Raising a lower bound a few operators at a time: 6 electrons in 5 orbitals of the molecule C=C(O)S with its C2–S bond stretched to 2.35 Å

The molecule C₂H₄OS (SMILES C=C(O)S, with its heavy atoms numbered from the left), with its C2–S bond stretched from 1.78 to 2.35 Å. Bond lengths in Å: C1–C2 1.33. We keep 6 electrons in 5 atom-centred combinations of RHF/6-31G* orbitals, and freeze the other 34. They are 1 = sp(C2→S), 2 = p(S→C2), 3 = pz(S), 4 = pz(C1), 5 = pz(C2).

Let a_p and b_p remove an up and a down electron from orbital p, and E_pq = a_p†a_q + b_p†b_q. Then H = Σ h_pq E_pq + ½ Σ (pq|rs) (E_pq E_rs − δ_qr E_ps) is defined by these rounded integrals, with h_pq = h_qp and (pq|rs) = (qp|rs) = (rs|pq). Any others are set to zero. That can drop small repulsion integrals, apart from their mean field, which we add to h. With that and the rounding, this H is only a model of the active space. Energies are in millihartree.
h11 = −2111, h22 = −2040, h33 = −1874, h44 = −1504, h55 = −1870, h12 = −179, h34 = 4, h35 = −31, h45 = −152
(11|11) = 697, (11|22) = 318, (11|33) = 246, (11|44) = 304, (11|55) = 569, (22|22) = 505, (22|33) = 422, (22|44) = 179, (22|55) = 255, (33|33) = 465, (33|44) = 155, (33|55) = 209, (44|44) = 591, (44|55) = 338, (55|55) = 629
(12|12) = 10, (14|14) = 2, (15|15) = 52, (23|23) = 30, (25|25) = 2, (45|45) = 7
(11|12) = 5, (11|45) = −14, (22|12) = 13, (22|35) = 2, (22|45) = −2, (44|35) = −3, (44|45) = −4, (55|12) = −5, (55|35) = −6, (55|45) = −7
(12|35) = 2, (13|15) = 3, (14|15) = −6, (15|23) = 7, (23|25) = 3

E₀ is the lowest energy of this finite-basis H for 6 electrons with total spin 0. ⟨H⟩ is linear in the moments γ_pq = ⟨E_pq⟩ and Γ(pq|rs) = ⟨E_pq E_rs⟩ − δ_qr γ_ps, the spin-free one- and two-electron reduced density matrices (RDMs). As H is real, we can take the state to be real, with γ_pq = γ_qp and Γ(pq|rs) = Γ(rs|pq) = Γ(qp|sr). Minimizing ⟨H⟩ over all values of the moments that meet a chosen set of necessary conditions is a semidefinite program, and gives a lower bound (the variational 2-RDM method, or bootstrap).

Our operators are the excitations E_pq, the triplet excitations M_pq = √6 b_p†a_q, the singlet pairs S_pq = b_q a_p + b_p a_q, the triplet pairs T_pq = √6 a_q a_p, the hole pairs S† and T†, and c_p = √2 a_p and c†. The square roots only clear fractions. Averaging a state over all directions of its spin leaves γ and Γ unchanged, so we always do so, for trial states too. Then γ and Γ determine the averages of our operators' products. Normal ordering gives
⟨E_pq†E_rs⟩ = δ_pr γ_qs + Γ(qp|rs)
⟨M_pq†M_rs⟩ = 3δ_pr γ_qs − Γ(qp|rs) − 2Γ(qs|rp)
⟨S_pq†S_rs⟩ = Γ(pr|qs) + Γ(ps|qr)
⟨T_pq†T_rs⟩ = Γ(pr|qs) − Γ(ps|qr)
For holes, add 2δ_pq w_rs + 2δ_rs w_pq − δ_ps w_rq − δ_rq w_ps to each Γ(pq|rs), where w = δ − γ.

The N-representability conditions that we impose are:
- Sum rules, two for the number of electrons and one for the total spin: Σ γ_pp = 6, Σ_r Γ(pq|rr) = 5γ_pq and Σ_r Γ(pr|rq) = −γ_pq.
- Box bounds: 0 ≤ γ_pp ≤ 2, 0 ≤ Γ(pp|qq) ≤ 4, and any other γ is within ±1 and Γ within ±2.
- ⟨A†A⟩ ≥ 0 for each single operator A above.
- The square O†O has ⟨O†O⟩ ≥ 0 for every real combination O of the operators in a chosen basis, so that their moment matrix ⟨A†B⟩ is positive semidefinite. It has a block for each type of operator, and the constant 1 counts as type E. Complete blocks give the P (S, T), Q (S†, T†) and G (E, M) conditions.

This H is small enough to diagonalize, so we do that first. To make a trial state, we take the main kets of the exact lowest state, and optimize and round their amplitudes. This trial state, which we don't normalize, gives an upper bound. In its kets, pq creates the singlet pair a_p†b_q† + a_q†b_p†, and pp creates a_p†b_p†.
ψ = 50|12 33 45⟩ + 39|22 33 45⟩ + 37|12 33 44⟩ + 29|12 33 55⟩ + 28|22 33 55⟩ + 27|11 33 45⟩ + 25|11 33 44⟩ + 25|22 33 44⟩ + 15|11 33 55⟩ − 6|22 34 55⟩ − 4|12 34 55⟩ + 4|15 24 33⟩ + 4|22 35 44⟩ + 3|12 35 44⟩ − |11 34 55⟩
Its energy is U ≈ −7303.676, and its correlation energy, counted from the determinant of its most occupied natural orbitals, is 56. The orbitals hold 0.89, 1.11, 1.99, 1.07 and 0.94 electrons. By the gap we mean U minus the lower bound, and by a gain or loss a rise or fall of the lower bound. We also solve with complete blocks beforehand, and use that bound and E₀ to judge our progress and decide when to stop.

We start with the operators that act on a single orbital:
Complete blocks: c, c†
Block E: 1, E11, E22, E33, E44, E55
Block M: M11, M22, M33, M44, M55
Block S: S11, S22, S33, S44, S55
Block S†: S11†, S22†, S33†, S44†, S55†
The bound is then −7883.

At each step we look for single operators or small groups that would rule out the current minimizer, and shortlist them, mainly by cheap estimates that use ψ. We try each candidate by solving again, and keep the one that raises the bound most per operator. Those that we show or work through are picked afterwards: the winner, and a sample that favours large gains and violations. Choices are made before rounding, and ties or very near ties are broken arbitrarily. Gains, losses and computed bounds follow from the rounded gaps, so a very small gain or loss shows as zero. Moments, matrix entries, weights and other diagnostics are each rounded from unrounded values, so they can disagree in the last digits, or show as zero when small. Numbers are computed in floating point unless they are called proved. Proved bounds are rounded outwards, and the windows between them come from the printed numbers, as do percentages. By the minimizer we mean the optimal moments, taken near their analytic centre if they aren't unique.

The dual solution is a certificate: it writes ⟨H⟩ as the bound plus nonnegative terms, such as weighted squares. A term's slack is its value in ψ, so the slacks add up to the gap and show where the bound, or ψ, falls short. In a tight certificate, an operator's square can therefore have a large weight only if the operator nearly annihilates ψ. A certificate's split into squares isn't unique, so squares that we quote in different places can come from different splits.

Step 1. The gap is 579. We try 29 candidates, and show 12.
Slack in each block or other part of the certificate, leaving out any that rounds to zero: box bounds 338, single operators 32, E 100, S 15, S† 48, c 21, c† 25.
Terms with most slack, taking at most one from each block: the square of E55 + 0.94 E11 + 0.45 E44 − 2.39 + … with weight 190 has 70; 16(2 + Γ(12|22)) has 41; the square of S44† + 0.82 S55† + 0.22 S11† + 0.06 S22† + … with weight 19 has 40.
(a) The minimizer has Γ(35|55) = 2 (0.06 in ψ; coefficient −12 in ⟨H⟩, counting every term with this moment) and Γ(13|51) = −2 (−0.03 in ψ; coefficient 6 in ⟨H⟩). For A = M35, B = M11 and C = M55,
⟨A†A⟩ = 3γ55 − 2Γ(33|55) − Γ(35|53) = 0.01
⟨A†B⟩ = −Γ(11|35) − 2Γ(13|51) = 5.71, ⟨B†B⟩ = 3γ11 − 3Γ(11|11) = 2.97
⟨A†C⟩ = −3Γ(35|55) = −6, ⟨B†C⟩ = −Γ(11|55) − 2Γ(15|51) = 0.99, ⟨C†C⟩ = 3γ55 − 3Γ(55|55) = 2.97
So O = A − 0.6B + 0.6C has ⟨O†O⟩ = −13, against 1.2 in ψ.
Adding M35 would constrain Γ(35|55), Γ(13|51), Γ(23|52), Γ(35|44) and Γ(22|35), whose box-bound terms have slack 23 + 12 + 12 + 11 + 8 = 66. It gains 51.
(b) The minimizer has Γ(12|22) = −2 (0.54 in ψ; coefficient 26 in ⟨H⟩), γ11 = 0.99, γ12 = 1.00, γ22 = 1.01, Γ(11|22) = 1.00, Γ(12|21) = −0.01 and Γ(22|22) = 0.02. For O = S22† + 0.9 S12†,
⟨O†O⟩ = [4 − 4γ22 + 2Γ(22|22)] + 0.81[2 − γ11 − γ22 + Γ(11|22) + Γ(12|21)] + 1.8[2Γ(12|22) − 2γ12] = 0.00 + 0.80 − 10.80 = −10.00, against 0.1 in ψ.
Adding S12† would constrain Γ(12|22), whose box-bound term has slack 41. It gains 77.
Gains from other candidates: E12 → 78; E12 and E53 → 138; E21 → 62; E53 → 51; M21 → 54; M45 → 37; S12 → 39; S35 → 53; S45† → 33; T24 and T25 → 21.
We keep E12, which moves an electron from p(S→C2) to sp(C2→S).

In tables, O combines the new operators, and perhaps some already in the basis, so that its square has a negative average at the minimizer.

Step 2. The gap is 501. We try 29 candidates, and show 10.
The off-diagonal moments that lower the minimizer's energy most, relative to ψ, are Γ(11|45) = 2 (0.83 in ψ; coefficient −28 in ⟨H⟩), Γ(14|51) = 2 (−0.42 in ψ; coefficient −12 in ⟨H⟩) and γ12 = 1.00 (0.92 in ψ; coefficient −358 in ⟨H⟩).
The minimizer has Γ(14|51) = 2 (−0.42 in ψ; coefficient −12 in ⟨H⟩) and Γ(45|55) = 2 (0.42 in ψ; coefficient −14 in ⟨H⟩). For A = M45, B = M11 and C = M55,
⟨A†A⟩ = 3γ55 − 2Γ(44|55) − Γ(45|54) = 1.02
⟨A†B⟩ = −Γ(11|45) − 2Γ(14|51) = −6, ⟨B†B⟩ = 3γ11 − 3Γ(11|11) = 2.97
⟨A†C⟩ = −3Γ(45|55) = −6, ⟨B†C⟩ = −Γ(11|55) − 2Γ(15|51) = 0.99, ⟨C†C⟩ = 3γ55 − 3Γ(55|55) = 2.97
So O = A + 0.6B + 0.6C has ⟨O†O⟩ = −11, against 0.8 in ψ.
Adding M45 would constrain Γ(11|45), Γ(24|52), Γ(14|51), Γ(45|55) and 2 more, whose box-bound terms have slack 33 + 12 + 10 + 9 + 12 = 76. It gains 37.
Other candidates:
add | O | ⟨O†O⟩ | in ψ | gain
E21 | E21 − E22 | −2.0 | 0.19 | 89
E35 | E35 + 0.7 E22 − 0.7 E44 | −5.6 | 0.36 | 61
E54 | E54 − E55 | −4.0 | 0.25 | 44
M12 | M11 − M12 + 0.6 M44 | −5.0 | 0.71 | 80
M25, M32, M52 | M32 − 0.7 M25 − 0.7 M52 | −17 | 1.6 | 30
M35 | M35 − 0.6 M11 − 0.6 M22 | −13 | <0.1 | 51
S12 | S22 − 0.8 S12 | −2.5 | 0.01 | 45
S35 | S35 + 0.8 S11 + 0.8 S22 | −12 | 2.6 | 53
S35† | S22† + S35† | −8.0 | 0.45 | 56
We keep E21, which moves an electron from sp(C2→S) to p(S→C2). The new certificate has E21 in the square of E11 + 0.64 E55 + 0.63 E21 + 0.05 E12 − 2.49 + …, with weight 117, and its cross terms with E21 supply 7.7 of the coefficient 10 of Γ(12|12) in ⟨H⟩.

Step 3. The gap is 412. We try 27 candidates, and show 10.
The minimizer has Γ(13|15) = −2 (0.00 in ψ; coefficient 6 in ⟨H⟩), γ11 = 0.90, γ55 = 1.01, Γ(11|33) = 1.79, Γ(11|55) = 0.90, Γ(13|31) = −0.90 and Γ(15|51) = −0.90. For O = M31 − 0.8 M15,
⟨O†O⟩ = [3γ11 − 2Γ(11|33) − Γ(13|31)] + 0.64[3γ55 − 2Γ(11|55) − Γ(15|51)] + 4.8Γ(13|15) = 0.02 + 1.36 − 9.60 = −8.22, against 1.1 in ψ.
Adding M15 and M31 would constrain Γ(13|15), whose box-bound term has slack 12. They gain 12, though neither helps alone.
Other candidates:
add | O | ⟨O†O⟩ | in ψ | gain
E14, E15, E51 | E14 − 0.9 E15 − 0.7 E51 | −7.2 | 0.33 | 39
E35 | E35 + 0.7 E22 − 0.7 E55 | −5.5 | 0.39 | 69
E53 | E53 − 0.9 E55 + 0.8 E22 | −5.8 | 1.4 | 68
M35 | M35 − 0.7 M11 − 0.7 M22 | −16 | <0.1 | 52
M53 | M53 − 0.9 M22 − 0.8 M11 | −17 | 3.2 | 44
M54 | M54 + 0.8 M11 | −8.1 | 2.5 | 40
S35 | S55 − 0.9 S35 | −6.3 | 1.1 | 52
S45 | S55 − 0.8 S45 | −5.1 | 0.06 | 41
S35† | S22† + S35† | −7.7 | 0.45 | 56
We keep E35, which moves an electron from pz(C2) to pz(S). Since E35 puts an electron into the nearly full pz(S), it nearly annihilates ψ, and its square averages to only 0.013 there. The new certificate has E35 in the square of E35 − 0.53 E55 + 0.44 E22 − 0.64 + …, with weight 11, and its cross terms with E35 supply all of the coefficient −12 of Γ(35|55) in ⟨H⟩.

Step 4. The gap is 343. We try 27 candidates, and show 7.
Slack by part: box bounds 193, single operators 17, E 48, S 10, S† 52, c 22, c† 1.
Terms with most slack: the square of S55† + 0.88 S44† + 0.16 S11† + … with weight 22 has 51; 28(2 − Γ(11|45)) has 33.
Off the diagonal, the energy is lowered most by Γ(11|45) = 2 (0.83 in ψ; coefficient −28 in ⟨H⟩), Γ(14|51) = 2 (−0.42 in ψ; coefficient −12 in ⟨H⟩) and Γ(15|23) = −2 (0.00 in ψ; coefficient 14 in ⟨H⟩).
The minimizer has Γ(45|55) = 2 (0.42 in ψ; coefficient −14 in ⟨H⟩), Γ(44|55) = 1.01, Γ(45|54) = 0.97 and Γ(55|55) = 0.03. For O = S55 − 0.8 S45,
⟨O†O⟩ = 2Γ(55|55) + 0.64[Γ(44|55) + Γ(45|54)] − 3.2Γ(45|55) = 0.06 + 1.27 − 6.40 = −5.07, against 0.06 in ψ.
Adding S45 would constrain Γ(14|15) and Γ(45|55), whose box-bound terms have slack 24 + 9 = 33. It gains 41.
Other candidates:
add | O | ⟨O†O⟩ | in ψ | gain
E32, E51 | E32 + E51 | −4.0 | 0.33 | 28
M12 | M33 + 0.9 M12 + 0.5 M22 | −1.0 | 0.15 | 1
M41, M51 | M41 + 0.9 M51 | −8.5 | 0.15 | 37
M45 | M45 + 0.8 M11 | −8.1 | 2.1 | 45
M54 | M54 + 0.8 M11 | −8.1 | 2.5 | 40
S35† | S22† + S35† | −7.7 | 0.45 | 24
We keep M45, which moves an electron from pz(C2) to pz(C1) and flips its spin.

Step 5. The gap is 297.6. We try 26 candidates, and show 11.
(a) The minimizer has Γ(45|55) = 0.10 (0.42 in ψ; coefficient −14 in ⟨H⟩), Γ(44|55) = 1.01 (0.69 in ψ), γ44 = 1.00, γ45 = 0.99, γ55 = 1.01, Γ(45|54) = 0.94 and Γ(55|55) = 0.05. For O = M54 − 0.6 M55,
⟨O†O⟩ = [3γ44 − 2Γ(44|55) − Γ(45|54)] + 0.36[3γ55 − 3Γ(55|55)] − 1.2[3γ45 − 3Γ(45|55)] = 0.04 + 1.04 − 3.20 = −2.12, against 0.08 in ψ.
Adding M54 would constrain Γ(11|45) and Γ(22|45), whose box-bound terms have slack 26 + 4 = 30. It gains 91.0.
(b) The minimizer has Γ(15|32) = −2 (−0.06 in ψ; coefficient 14 in ⟨H⟩), γ11 = 0.89, γ22 = 1.11, Γ(15|51) = −0.89 and Γ(23|32) = −1.09. For O = E32 + E51,
⟨O†O⟩ = [γ22 + Γ(23|32)] + [γ11 + Γ(15|51)] + 2Γ(15|32) = 0.02 + 0.00 − 4.00 = −3.98, against 0.33 in ψ.
Adding E32 and E51 would constrain Γ(15|32), whose box-bound term has slack 27. They gain 27.9, though neither helps alone.
Gains from other candidates: E34 → 8.1; E45 → 82.1; E54 → 20.2; M34 → 0.0; M53 → 13.6; S35 → 22.1; S45 → 88.2; S12† → 15.7; S35† → 23.7.
We keep M54, which moves an electron from pz(C1) to pz(C2) and flips its spin. The operator M54 + 1.1 M44 puts an electron into the bonding combination of pz(C2) and pz(C1), φ5 + 1.1φ4 (where φ_p is orbital p), which already holds 1.93 electrons. So its square averages to only 0.26 in ψ, against 1.2 for M54 alone. The new certificate has M54 in the square of M54 − 0.85 M45 + 0.66 M44 − 0.65 M55 + …, with weight 39, and its cross terms with M54 supply −151 of the coefficient −304 of γ45 in ⟨H⟩.

Step 6. The gap is 206.6. We try 25 candidates, and show 13.
Slack by part: box bounds 146, single operators 1, E 31, M 4, S 16, S† 2, c 1, c† 6.
(a) The minimizer has Γ(23|25) = −2 (0.00 in ψ; coefficient 6 in ⟨H⟩), γ22 = 1.20, γ33 = 1.86, γ55 = 0.99, Γ(22|22) = 0.51, Γ(33|55) = 1.90 and Γ(35|53) = −0.84. For O = S22† + S35†,
⟨O†O⟩ = [4 − 4γ22 + 2Γ(22|22)] + [2 − γ33 − γ55 + Γ(33|55) + Γ(35|53)] + 4Γ(23|25) = 0.22 + 0.21 − 8.00 = −7.57, against 0.45 in ψ.
Adding S35† would constrain Γ(13|15) and Γ(23|25), whose box-bound terms have slack 12 + 12 = 24. It gains 23.6.
(b) The minimizer has Γ(11|45) = 2 (0.83 in ψ; coefficient −28 in ⟨H⟩), Γ(33|45) = −0.55 (1.84 in ψ; coefficient 0 in ⟨H⟩), γ11 = 0.94, γ44 = 1.01, Γ(11|11) = 0.21, Γ(11|33) = 1.71, Γ(33|33) = 1.73 and Γ(45|54) = 0.50. For O = E11 − 0.8 E54 − 0.4 E33,
⟨O†O⟩ = [γ11 + Γ(11|11)] + 0.64[γ44 + Γ(45|54)] + 0.16[γ33 + Γ(33|33)] − 1.6Γ(11|45) − 0.8Γ(11|33) + 0.64Γ(33|45) = 1.15 + 0.97 + 0.57 − 3.20 − 1.37 − 0.35 = −2.23, against 1.3 in ψ.
Adding E54 would constrain Γ(11|45) and Γ(22|45), whose box-bound terms have slack 26 + 4 = 30. It gains 32.1.
(c) For O = E11 − 0.8 E45 − 0.4 E33,
⟨O†O⟩ = [γ11 + Γ(11|11)] + 0.64[γ55 + Γ(45|54)] + 0.16[γ33 + Γ(33|33)] − 1.6Γ(11|45) − 0.8Γ(11|33) + 0.64Γ(33|45) = 1.15 + 0.95 + 0.57 − 3.20 − 1.37 − 0.35 = −2.25, against 1.2 in ψ.
Adding E45 would constrain Γ(11|45) and Γ(22|45), whose box-bound terms have slack 26 + 4 = 30. It gains 23.7.
Gains from other candidates: E15, E32 and E51 → 53.2; E43 → 0.0; E53 → 9.2; M34 → 13.4; M35 → 20.5; S45 → 28.9; S12† → 8.6; S34† → 0.0; S45† → 21.8; T13† and T25† → 24.6.
We keep E54, which moves an electron from pz(C1) to pz(C2). The operator E54 − 1.1 E55 takes an electron from the antibonding combination of pz(C1) and pz(C2), φ4 − 1.1φ5, which holds only 0.08 electrons. So its square averages to only 0.24 in ψ, against 1.7 for E54 alone. The new certificate has E54 in the square of E44 + 0.9 E54 − 0.65 E55 − 0.64 E11 + …, with weight 19, and its cross terms with E54 supply −22 of the coefficient −28 of Γ(11|45) in ⟨H⟩.

Step 7. The gap is 174.5. We try 23 candidates, and show 6.
Terms with most slack: 14(2 + Γ(15|23)) has 28; 14(2 + Γ(15|32)) has 27.
Off the diagonal, the energy is lowered most by Γ(15|23) = −2 (0.00 in ψ; coefficient 14 in ⟨H⟩), Γ(15|32) = −2 (−0.06 in ψ; coefficient 14 in ⟨H⟩), Γ(14|15) = 2 (0.00 in ψ; coefficient −12 in ⟨H⟩) and γ35 = 0.34 (0.09 in ψ; coefficient −62 in ⟨H⟩).
add | O | ⟨O†O⟩ | in ψ | gain
E15, E32, E51 | E32 + 0.7 E15 + 0.7 E51 | −5.4 | 0.38 | 53.6
E32, E51 | E32 + 0.9 E51 | −3.2 | 0.26 | 25.3
M34 | M34 + 0.8 M54 | −3.4 | 0.61 | 13.1
M35 | M35 + 0.8 M44 | −5.5 | 1.6 | 19.4
S45 | S11 − 0.9 S45 | −5.8 | 1.5 | 30.5
S35† | S22† + S35† | −7.6 | 0.45 | 23.7
We keep S45, which takes a singlet pair from pz(C1) and pz(C2). The operator S45 − 0.9 S44 takes an electron from the antibonding combination of pz(C2) and pz(C1), φ5 − 0.9φ4, which holds only 0.08 electrons. So its square averages to only 0.14 in ψ, against 1.3 for S45 alone. The new certificate has S45 in the square of S45 − 0.99 S55 − 0.66 S44 − 0.24 S11, with weight 13, and its cross terms with S45 supply all of the coefficient −12 of Γ(14|15) in ⟨H⟩.

Step 8. The gap is 144.0. We try 22 candidates, and show 10.
Slack by part: box bounds 92, single operators 1, E 32, M 4, S 10, S† 1, c† 4.
add | O | ⟨O†O⟩ | in ψ | gain
E15, E32 | E32 + 0.9 E15 | −3.3 | 0.40 | 25.7
E32, E51 | E32 + E51 | −3.6 | 0.33 | 25.9
E34 | E34 − 0.7 E54 | −1.9 | 1.1 | 14.3
M35 | M35 + 0.8 M44 | −5.5 | 1.6 | 18.6
S12 | S11 − 0.9 S12 + 0.8 S22 | −1.2 | 0.14 | 10.3
S34 | S34 − 0.9 S45 | −2.2 | 2.2 | 7.3
S35 | S11 + 0.9 S35 | −6.0 | 1.2 | 21.4
S34† | S34† − 0.6 S55† | −0.54 | 0.18 | 3.2
S35† | S22† + S35† | −7.6 | 0.45 | 23.7
S45† | S44† + 0.9 S11† + 0.8 S45† | −1.4 | 0.76 | 4.7
We keep S35†, which puts a singlet pair into pz(S) and pz(C2). Since S35† puts an electron into the nearly full pz(S), it nearly annihilates ψ, and its square averages to only 0.0066 there. The new certificate has S35† in the square of S33† + 0.39 S35† + 0.2 S11† + 0.2 S22† + …, with weight 20, and its cross terms with S35† supply all of the coefficient 6 of Γ(23|25) in ⟨H⟩.

Step 9. The gap is 120.3. We try 23 candidates, and show 9.
(a) The minimizer has Γ(15|32) = −2 (−0.06 in ψ; coefficient 14 in ⟨H⟩), γ11 = 0.94, γ22 = 1.16, Γ(15|51) = −0.66 and Γ(23|32) = −1.09. For O = E32 + E51,
⟨O†O⟩ = [γ22 + Γ(23|32)] + [γ11 + Γ(15|51)] + 2Γ(15|32) = 0.07 + 0.28 − 4.00 = −3.65, against 0.33 in ψ.
Adding E32 and E51 would constrain Γ(15|32), whose box-bound term has slack 27. They gain 25.8, though neither helps alone.
(b) The minimizer has Γ(34|45) = 2 (−0.16 in ψ; coefficient 0 in ⟨H⟩), γ44 = 1.01, γ55 = 0.99, Γ(33|55) = 1.92, Γ(35|44) = 0.28, Γ(35|53) = −0.88 and Γ(44|44) = 0.31. For O = M35 + 0.8 M44,
⟨O†O⟩ = [3γ55 − 2Γ(33|55) − Γ(35|53)] + 0.64[3γ44 − 3Γ(44|44)] − 1.6[2Γ(34|45) + Γ(35|44)] = 0.01 + 1.34 − 6.85 = −5.50, against 1.6 in ψ.
Adding M35 would constrain Γ(34|45), whose box-bound term has slack 13. It gains 19.0.
(c) The minimizer has Γ(15|23) = −2 (0.00 in ψ; coefficient 14 in ⟨H⟩) and Γ(15|15) = −0.24. For O = E32 + 0.7 E15 + 0.7 E51,
⟨O†O⟩ = [γ22 + Γ(23|32)] + 0.49[γ55 + Γ(15|51)] + 0.49[γ11 + Γ(15|51)] + 1.4Γ(15|23) + 1.4Γ(15|32) + 0.98Γ(15|15) = 0.07 + 0.16 + 0.14 − 2.80 − 2.80 − 0.24 = −5.47, against 0.38 in ψ.
Adding E15, E32 and E51 would constrain Γ(15|23) and Γ(15|32), whose box-bound terms have slack 28 + 27 = 55. They gain 54.3, though none of them helps alone.
Gains from other candidates: E15 and E32 → 25.6; M43 → 6.8; M53 → 17.5; S12 → 10.4; S35 → 7.5; S13† and S25† → 19.2.
We keep M35, which moves an electron from pz(C2) to pz(S) and flips its spin. To see why M35 and M55 go together, note that M35|12 34 55⟩ = M55|12 33 45⟩. These kets have amplitudes −4 and 50 in ψ, so they cancel in M35 + 0.08 M55. Its square averages to 0.0029 in ψ, against 0.020 for M35 alone. The new certificate has M35 in the square of M35 + 0.14 M55 − 0.12 M11 − 0.12 M22 + …, with weight 35.

Step 10. The gap is 101.3. We try 23 candidates, and show 6.
Slack by part: box bounds 55, single operators 1, E 28, M 5, S 9, S† 2, c† 1.
Terms with most slack: 14(2 + Γ(15|23)) has 28; 14(2 + Γ(15|32)) has 27.
Off the diagonal, the energy is lowered most by Γ(15|23) = −2 (0.00 in ψ; coefficient 14 in ⟨H⟩), Γ(15|32) = −2 (−0.06 in ψ; coefficient 14 in ⟨H⟩), Γ(15|15) = −0.23 (0.00 in ψ; coefficient 52 in ⟨H⟩) and Γ(15|51) = −0.63 (−0.46 in ψ; coefficient 52 in ⟨H⟩).
add | O | ⟨O†O⟩ | in ψ | gain
M21 | M35 − 0.9 M21 | −6.4 | 0.58 | 28.1
M53 | M33 + M45 − 0.7 M44 + 0.4 M53 | −0.29 | 0.21 | 1.2
S13, S25 | S13 + S25 | −1.9 | 1.6 | 12.3
S12† | S35† + 0.7 S12† | −2.1 | 0.66 | 11.9
S13†, S25† | S13† + 0.8 S25† | −2.4 | 0.46 | 20.5
T13†, T25† | T13† − 0.8 T25† | −2.7 | 0.64 | 26.6
We keep M21, which moves an electron from sp(C2→S) to p(S→C2) and flips its spin. The operator M21 + 0.9 M11 puts an electron into the bonding combination of p(S→C2) and sp(C2→S), φ2 + 0.9φ1, which already holds 1.93 electrons. So its square averages to only 0.23 in ψ, against 0.68 for M21 alone. The new certificate has M21 in the square of M21 + 0.67 M11 + 0.15 M22 − 0.12 M35, with weight 29, and its cross terms with M21 supply all of the coefficient 14 of Γ(15|32) in ⟨H⟩.

Step 11. The gap is 73.2. We try 22 candidates, and show 8.
Terms with most slack: 14(2 + Γ(15|23)) has 28; the square of E55 − 0.91 E12 − 0.71 E22 + 0.93 + … with weight 29 has 13; the square of S55 + 0.53 S11 − 0.33 S44 − 0.18 S45 + … with weight 32 has 7.
(a) The minimizer has Γ(15|23) = −2 (0.00 in ψ; coefficient 14 in ⟨H⟩), γ22 = 1.11, γ55 = 0.98, Γ(15|51) = −0.64 and Γ(23|32) = −1.05. For O = E32 + 0.9 E15,
⟨O†O⟩ = [γ22 + Γ(23|32)] + 0.81[γ55 + Γ(15|51)] + 1.8Γ(15|23) = 0.06 + 0.28 − 3.60 = −3.26, against 0.40 in ψ.
Adding E15 and E32 gains 25.9, though neither helps alone.
(b) The minimizer has Γ(12|12) = −0.06 (0.31 in ψ; coefficient 10 in ⟨H⟩), γ11 = 0.95, γ12 = 0.88, Γ(11|22) = 0.80, Γ(12|21) = 0.60, Γ(12|22) = 0.53 and Γ(22|22) = 0.42. For O = M12 − M21 + M22,
⟨O†O⟩ = [3γ22 − 2Γ(11|22) − Γ(12|21)] + [3γ11 − 2Γ(11|22) − Γ(12|21)] + [3γ22 − 3Γ(22|22)] + 6Γ(12|12) − 6Γ(12|22) − 2[3γ12 − 3Γ(12|22)] = 1.13 + 0.65 + 2.07 − 0.36 − 3.18 − 2.10 = −1.79, against 0.32 in ψ.
Adding M12 gains 20.3.
(c) The minimizer has Γ(15|23) = −2 (0.00 in ψ; coefficient 14 in ⟨H⟩). For A = S35† and B = S12†,
⟨A†A⟩ = 2 − γ33 − γ55 + Γ(33|55) + Γ(35|53) = 0.04
⟨A†B⟩ = Γ(13|25) + Γ(15|23) = −2, ⟨B†B⟩ = 2 − γ11 − γ22 + Γ(11|22) + Γ(12|21) = 1.33
So O = A + 0.7B has ⟨O†O⟩ = −2.1, against 0.66 in ψ.
Adding S12† gains 15.9.
Gains from other candidates: E45 → 6.9; M25 and M31 → 13.4; S34 → 0.9; S45† → 5.3; T12† and T35† → 0.0.
We keep M12, which moves an electron from p(S→C2) to sp(C2→S) and flips its spin. The operator M12 + 1.1 M22 puts an electron into the bonding combination of sp(C2→S) and p(S→C2), φ1 + 1.1φ2, which already holds 1.93 electrons. So its square averages to only 0.20 in ψ, against 1.3 for M12 alone. The new certificate has M12 in the square of M22 − 0.79 M21 + 0.79 M12 + 0.42 M55 + …, with weight 23.

Step 12. The gap is 52.9. We try 22 candidates, and show 10.
Slack by part: box bounds 28, single operators 1, E 8, M 4, S 8, S† 3, c† 1.
(a) The minimizer has Γ(11|34) = −0.31 (−0.05 in ψ; coefficient 0 in ⟨H⟩). For A = E34, B = E11 and C = E12,
⟨A†A⟩ = γ44 + Γ(34|43) = 0
⟨A†B⟩ = Γ(11|34) = −0.31, ⟨B†B⟩ = γ11 + Γ(11|11) = 1.16
⟨A†C⟩ = Γ(12|43) = 0, ⟨B†C⟩ = γ12 + Γ(11|12) = 1.26, ⟨C†C⟩ = γ22 + Γ(12|21) = 1.70
So O = A + 0.6B − 0.4C has ⟨O†O⟩ = −0.29, against 0.051 in ψ.
Adding E34 gains 2.2.
(b) The minimizer has Γ(15|23) = −2 (0.00 in ψ; coefficient 14 in ⟨H⟩), γ22 = 1.14, γ55 = 0.98, Γ(15|51) = −0.56 and Γ(23|32) = −1.08. For O = E32 + 0.9 E15,
⟨O†O⟩ = [γ22 + Γ(23|32)] + 0.81[γ55 + Γ(15|51)] + 1.8Γ(15|23) = 0.06 + 0.34 − 3.60 = −3.20, against 0.40 in ψ.
Adding E15 and E32 would constrain Γ(15|23), whose box-bound term has slack 28. They gain 25.8, though neither helps alone.
Gains from other candidates: E45 → 5.9; M25 and M31 → 13.2; M53 → 2.7; S12 → 0.0; S12† → 0.5; S45† → 5.6; T34 and T45 → 2.4; T12† and T35† → 0.0.
We keep E15 and E32.

If a square averages to −v at the minimizer, forcing it up to zero should raise the bound by about kv²/2, where k is its stiffness. A new operator often gains more than that, since it allows other squares too. One extra solve gives the stiffness of every square: 1/k = gᵀ(∇²Φ)⁻¹g, where g is the gradient of that average with respect to the independent moments, and Φ = −μ Σ log det is the interior-point solver's barrier, summed over the blocks and scalar inequalities, at the central path's point with μ = gap/200. These estimates can be a poor guide, so we leave them out at steps where box bounds account for much of the gap, and out of a step's table, or its set of worked examples, if that has an estimate far above the gap.

Step 13. The gap is 27.08. We try 29 candidates, and show 8.
Off the diagonal, the energy is lowered most by Γ(15|15) = −0.27 (0.00 in ψ; coefficient 52 in ⟨H⟩), γ35 = 0.25 (0.09 in ψ; coefficient −62 in ⟨H⟩), Γ(15|51) = −0.56 (−0.46 in ψ; coefficient 52 in ⟨H⟩) and Γ(11|45) = 0.94 (0.83 in ψ; coefficient −28 in ⟨H⟩).
add | lowest eigenvector of the enlarged matrix | eigenvalue −v | eigenvector's square in ψ | k | kv²/2 | gain
E25 | 0.7 E15 + 0.5 E32 + 0.5 E25 | −0.084 | 0.039 | 360 | 1.3 | 1.61
E43 | 0.5 E33 − 0.4 E44 + 0.4 E35 − 0.4 E43 + … | −0.10 | 0.092 | 0.26 | <0.01 | 0.09
E45 | 0.6 E21 − 0.6 E45 + 0.3 E44 + 0.3 E11 + … | −0.36 | 0.12 | 5.2 | 0.34 | 5.97
M15, M41, M51 | 0.7 M41 + 0.6 M51 − 0.5 M15 | −0.82 | 0.43 | 24 | 8.1 | 5.20
M43 | 0.6 M45 + 0.4 M33 − 0.4 M44 − 0.2 M43 + … | −0.17 | 0.068 | 0.094 | <0.01 | 1.28
S35 | 0.8 S55 − 0.4 S44 − 0.4 S35 + 0.2 S11 + … | −0.14 | 0.11 | 41 | 0.40 | 4.99
S12† | 0.5 S12† + 0.5 S22† + 0.5 S11† + 0.3 S44† + … | −0.43 | 0.27 | 0.070 | 0.01 | 0.52
S45† | 0.6 S45† + 0.4 S22† + 0.4 S44† + 0.4 S55† + … | −1.0 | 0.39 | 11 | 5.5 | 5.76
We keep E45, which moves an electron from pz(C2) to pz(C1).

Step 14. The gap is 21.11. We try 29 candidates, and show 8.
Slack by part: single operators 0.6, E 6.5, M 3.7, S 6.7, S† 3.2, c† 0.4.
add | eigenvector | −v | in ψ | k | kv²/2 | gain
E25 | 0.6 E15 + 0.6 E32 + 0.4 E25 | −0.065 | 0.045 | 740 | 1.6 | 1.06
E51 | 0.7 E32 + 0.5 E51 + 0.5 E15 | −0.13 | 0.18 | 340 | 2.9 | 2.19
M31, M52 | M31 + 0.2 M52 | −0.052 | 0.034 | 210 | 0.28 | 0.43
M53 | 0.5 M33 − 0.4 M55 + 0.4 M54 + 0.3 M53 + … | −0.26 | 0.13 | 74 | 2.5 | 3.16
S35 | 0.8 S55 − 0.4 S44 − 0.3 S35 + 0.2 S11 + … | −0.095 | 0.10 | 570 | 2.6 | 3.57
S12† | 0.5 S12† + 0.5 S11† + 0.5 S22† + 0.3 S44† + … | −0.41 | 0.25 | 0.054 | <0.01 | 0.02
S34† | 0.8 S34† − 0.6 S33† − 0.2 S22† − 0.2 S55† + … | −0.20 | 0.091 | 0.026 | <0.01 | 1.57
S45† | 0.6 S45† + 0.4 S44† + 0.4 S55† + 0.4 S22† + … | −0.89 | 0.37 | 11 | 4.4 | 5.34
We keep S45†, which puts a singlet pair into pz(C1) and pz(C2). Note that S55†|12 33 44⟩ = −S45†|12 33 45⟩. These kets have amplitudes 37 and 50 in ψ, so they cancel in S55† + 0.74 S45†. Its square averages to 0.0086 in ψ, against 0.77 for S55† alone. The new certificate has S45† in the square of S45† + 0.73 S55† + 0.64 S44† − 0.33 S35† + …, with weight 12, and its cross terms with S45† supply −67 of the coefficient −304 of γ45 in ⟨H⟩.

Step 15. The gap is 15.77. We try 28 candidates, and show 9.
Slack by part: single operators 0.8, E 6.4, M 3.8, S 1.9, S† 2.9.
Terms with most slack: the square of E55 + 0.86 E11 + 0.61 E44 − 2.34 + … with weight 112 has 2.4; the square of M35 − 0.41 M21 + 0.29 M22 + 0.25 M12 + … with weight 33 has 2.1; the square of S55† + 0.81 S33† + 0.61 S35† + 0.42 S45† + … with weight 17 has 2.0.
(a) The minimizer has Γ(12|54) = 0.54 (0.79 in ψ; coefficient 0 in ⟨H⟩) and Γ(15|51) = −0.59 (−0.46 in ψ; coefficient 52 in ⟨H⟩). For A = S15, B = S25 and C = S24,
⟨A†A⟩ = Γ(11|55) + Γ(15|51) = 0.21
⟨A†B⟩ = Γ(12|55) + Γ(15|52) = 0.42, ⟨B†B⟩ = Γ(22|55) + Γ(25|52) = 0.74
⟨A†C⟩ = Γ(12|54) + Γ(14|52) = 0.18, ⟨B†C⟩ = Γ(22|45) + Γ(24|52) = 0.55, ⟨C†C⟩ = Γ(22|44) + Γ(24|42) = 0.44
So O = A − B + 0.7C has ⟨O†O⟩ = −0.19, against 0.15 in ψ.
Adding S15, S24 and S25 would give the enlarged matrix the lowest eigenvalue −0.082, whose eigenvector's square has stiffness 450, which suggests a gain of 1.5. They gain 0.94, though none of them helps alone.
(b) The minimizer has Γ(11|34) = −0.29 (−0.05 in ψ; coefficient 0 in ⟨H⟩). For A = E34, B = E11 and C = E12,
⟨A†A⟩ = γ44 + Γ(34|43) = 0
⟨A†B⟩ = Γ(11|34) = −0.29, ⟨B†B⟩ = γ11 + Γ(11|11) = 1.12
⟨A†C⟩ = Γ(12|43) = 0, ⟨B†C⟩ = γ12 + Γ(11|12) = 1.25, ⟨C†C⟩ = γ22 + Γ(12|21) = 1.72
So O = A + 0.6B − 0.4C has ⟨O†O⟩ = −0.27, against 0.051 in ψ.
Adding E34 would give eigenvalue −0.27 and stiffness 0.089, so we expect less than 0.01. It gains 3.49.
(c) The minimizer has Γ(34|45) = −0.37 (−0.16 in ψ; coefficient 0 in ⟨H⟩), Γ(35|44) = 0.32 (0.12 in ψ; coefficient −6 in ⟨H⟩), Γ(33|44) = 2.06, Γ(34|43) = −1.06, Γ(44|55) = 0.69 and Γ(45|54) = 0.66. For O = T45 + 0.2 T34,
⟨O†O⟩ = [Γ(44|55) − Γ(45|54)] + 0.04[Γ(33|44) − Γ(34|43)] + 0.4[Γ(34|45) − Γ(35|44)] = 0.030 + 0.125 − 0.276 = −0.121, against 0.049 in ψ.
Adding T34 and T45 would give eigenvalue −0.12 and stiffness 420, so we expect 3.0. They gain 3.59.
Gains from other candidates: E14 → 0.00; E24 → 0.00; E25 → 1.83; E53 → 3.56; S35 → 4.14; T13† and T15† → 1.35.
We keep S35, which takes a singlet pair from pz(S) and pz(C2). The new certificate has S35 in the square of S55 − 0.79 S44 − 0.27 S35 + 0.12 S11 + …, with weight 53.

Step 16. The gap is 11.63. We try 27 candidates, and show 9.
Slack by part: single operators 0.3, E 4.2, M 2.6, S 2.8, S† 1.7.
Terms with most slack: the square of E55 + 0.98 E11 + 0.61 E44 − 2.04 + … with weight 178 has 2.1; the square of S55 − 0.59 S44 − 0.24 S35 − 0.16 S45 + … with weight 62 has 2.0.
(a) The minimizer has Γ(33|45) = 1.74 (1.84 in ψ; coefficient 0 in ⟨H⟩) and γ34 = −0.14 (−0.08 in ψ; coefficient 8 in ⟨H⟩). For A = M34, B = M35 and C = M33,
⟨A†A⟩ = 3γ44 − 2Γ(33|44) − Γ(34|43) = 0.05
⟨A†B⟩ = 3γ45 − 2Γ(33|45) − Γ(34|53) = 0.12, ⟨B†B⟩ = 3γ55 − 2Γ(33|55) − Γ(35|53) = 0.05
⟨A†C⟩ = 3γ34 − 3Γ(33|34) = −0.12, ⟨B†C⟩ = 3γ35 − 3Γ(33|35) = 0.00, ⟨C†C⟩ = 3γ33 − 3Γ(33|33) = 0.09
So O = A − 0.7B + 0.6C has ⟨O†O⟩ = −0.21, against 0.011 in ψ.
Adding M34 would give eigenvalue −0.13 and stiffness 0.0073, so we expect less than 0.01. It gains 0.17.
(b) The minimizer has Γ(15|23) = −0.104 (0.00 in ψ; coefficient 14 in ⟨H⟩), Γ(15|51) = −0.55 (−0.46 in ψ; coefficient 52 in ⟨H⟩), γ22 = 1.12, γ55 = 0.95, Γ(15|52) = −0.46, Γ(23|25) = −0.01, Γ(23|32) = −1.10 and Γ(25|52) = −0.41. For O = E32 + 0.9 E15 + 0.7 E25,
⟨O†O⟩ = [γ22 + Γ(23|32)] + 0.81[γ55 + Γ(15|51)] + 0.49[γ55 + Γ(25|52)] + 1.8Γ(15|23) + 1.4Γ(23|25) + 1.26Γ(15|52) = 0.020 + 0.324 + 0.265 − 0.187 − 0.014 − 0.580 = −0.172, against 0.073 in ψ.
Adding E25 would give eigenvalue −0.077 and stiffness 780, so we expect 2.3. It gains 1.25.
(c) The minimizer has γ34 = −0.141 (−0.08 in ψ; coefficient 8 in ⟨H⟩), Γ(33|33) = 1.940 (1.98 in ψ), γ33 = 1.969, γ44 = 1.07, Γ(33|34) = −0.100, Γ(33|44) = 2.10 and Γ(34|43) = −1.04. For O = S33† − 0.9 S34†,
⟨O†O⟩ = [4 − 4γ33 + 2Γ(33|33)] + 0.81[2 − γ33 − γ44 + Γ(33|44) + Γ(34|43)] − 1.8[2Γ(33|34) − 2γ34] = 0.004 + 0.017 − 0.148 = −0.127, against 0.011 in ψ.
Adding S34† would give eigenvalue −0.087 and stiffness 0.011, so we expect less than 0.01. It gains 0.20.
Gains from other candidates: E53 → 0.94; M15, M25 and M31 → 0.00; M53 → 0.72; S15, S24 and S25 → 0.54; S12† → 0.03; T34† and T35† → 0.26.
We keep E25, which moves an electron from pz(C2) to p(S→C2).

Steps 17 to 22, showing only what we keep:
step | gap | add | O | ⟨O†O⟩ | in ψ | gain
17 | 10.38 | E53 | E44 + 0.8 E22 − 0.6 E45 − 0.5 E21 − 0.5 E33 − 0.2 E53 | −0.036 | 0.089 | 0.84
18 | 9.54 | M53 | M33 − 0.6 M12 + 0.5 M11 + 0.2 M53 | −0.071 | 0.055 | 0.90
19 | 8.64 | E14 | E15 + 0.5 E25 − 0.4 E14 | −0.045 | 0.025 | 0.41
20 | 8.23 | E24 | E24 + 0.9 E15 | −0.10 | 0.054 | 0.43
21 | 7.80 | E34 | E34 + 0.5 E11 − 0.4 E12 | −0.070 | 0.044 | 0.42
22 | 7.38 | E52 | E32 − 0.5 E24 + 0.5 E25 + 0.2 E52 | −0.026 | 0.023 | 0.31

With 23 operators added, the bound is −7310.75 and the gap is 7.07. We stop here to keep the program small.

To judge what completing one block would gain, we can add up kv²/2 over the negative eigenvectors that it would have at the last minimizer:
block | lowest eigenvalue | Σ kv²/2 | gain
E | −0.076 | 0.18 | 1.80
M | −0.19 | <0.01 | 1.50
S | −0.14 | <0.01 | 0.75
S† | −0.10 | <0.01 | 0.96
T | −0.028 | <0.01 | 0.01
T† | −0.082 | <0.01 | 0.76
Completing every block, which gives all of P, Q and G, would leave a gap of 3.09. Adding the T1 and T2 conditions as well, ⟨O†O + OO†⟩ ≥ 0 for every cubic O, would leave 0.864.

To see which of the first 18 choices still matter, we take each out of the final basis in turn:
operators | gain when added | loss if removed now
E12 | 78 | 12.49
E21 | 89 | 13.42
E35 | 69 | 4.00
M45 | 45 | 1.60
M54 | 91.0 | 1.08
E54 | 32.1 | 4.39
S45 | 30.5 | 8.87
S35† | 23.7 | 1.35
M35 | 19.0 | 6.04
M21 | 28.1 | 24.5
M12 | 20.3 | 15.89
E15, E32 | 25.8 | 29.0
E45 | 5.97 | 1.82
S45† | 5.34 | 6.73
S35 | 4.14 | 0.91
E25 | 1.25 | 2.21
E53 | 0.84 | 0.68
M53 | 0.90 | 0.28

Call an orbital full if it holds over 1.5 electrons in ψ, empty if under 0.5, and otherwise half-full. This is what the bound loses when a whole class of operators is taken out of the basis, leaving aside the constant and any linear operators:
block | takes electrons from | puts them into | operators | loss
E | half-full | half-full | 13 | 242.4
E | half-full | full | 3 | 32.9
E | full | full | 1 | 0.00
E | full | half-full | 1 | 0.68
M | half-full | half-full | 8 | 61.4
M | full | full | 1 | 0.00
M | half-full | full | 1 | 6.04
M | full | half-full | 1 | 0.28
S | half-full, half-full | – | 5 | 19.12
S | full, full | – | 1 | 0.02
S | full, half-full | – | 1 | 0.91
S† | – | half-full, half-full | 5 | 31.2
S† | – | full, full | 1 | 28.3
S† | – | full, half-full | 1 | 1.35

A cheaper search takes the candidate with the highest score per operator at each step, without trying the others. Let −v be the lowest eigenvalue that the candidate's block would have at the minimizer, and s the average in ψ of that eigenvector's square. To offset the factors √6, we divide the violations in blocks M, T and T† by 3 before comparing them. From the same start, each score picks up to 13 operators, and stops sooner if it finds no candidate that fits. These are its picks, and the gap after each:
By the violation v: S35† → 522; S12† → 446; S45 → 404; S34 → 386; E35 → 377; E21 → 311; S34† → 303; S45† → 216.0; E12 → 139.5; M54 → 111.2; E54 → 90.4; E32 and E51 → 63.7.
By the relative violation v/(v + s): M35 → 528; M34 → 516; M21 → 433; S12† → 362; S12 → 318; S35† → 293.4; M12 → 281.4; E54 → 249.2; S34† → 247.5; M54 → 161.8; M45 → 143.7; S45 → 117.3; E35 → 109.3.
By their product v²/(v + s): S35† → 522; S12† → 446; S45 → 404; E35 → 384; E21 → 318; S34† → 312; S45† → 229.8; E12 → 151.8; S24† and S25† → 123.4; E34 → 112.8; E45 → 94.7; S13† → 75.3.
The search above left 27.08 after 13 operators.

The sum-of-squares certificate for the conditions that we chose, rounded to rational numbers and verified in exact arithmetic, proves E₀ ≥ −7310.75. These are some of its main squares:
weight | operator | slack
276 | E44 + 0.47 E55 + 0.26 E11 − 1.43 + … | 0.5
215 | E11 + 0.7 E55 + 0.35 E21 − 1.51 + … | 0.7
45 | S55 − 0.61 S45 + 0.21 S11 − 0.16 S35 + … | 1.2
30 | M22 − 0.6 M21 + 0.45 M12 + 0.38 M44 + … | 0.3
23 | M55 + 0.51 M45 − 0.5 M54 + 0.31 M44 + … | 0.5
13 | M11 + 0.89 M21 − 0.56 M12 + 0.42 M44 + … | 0.2

With the trial state, we have proved −7310.75 ≤ E₀ ≤ −7303.67, a window of 7.08, or 13% of ψ's correlation energy. Our earlier diagonalization gave E₀ ≈ −7304.48, so the lower bound is off by 6.27 and the upper by 0.81.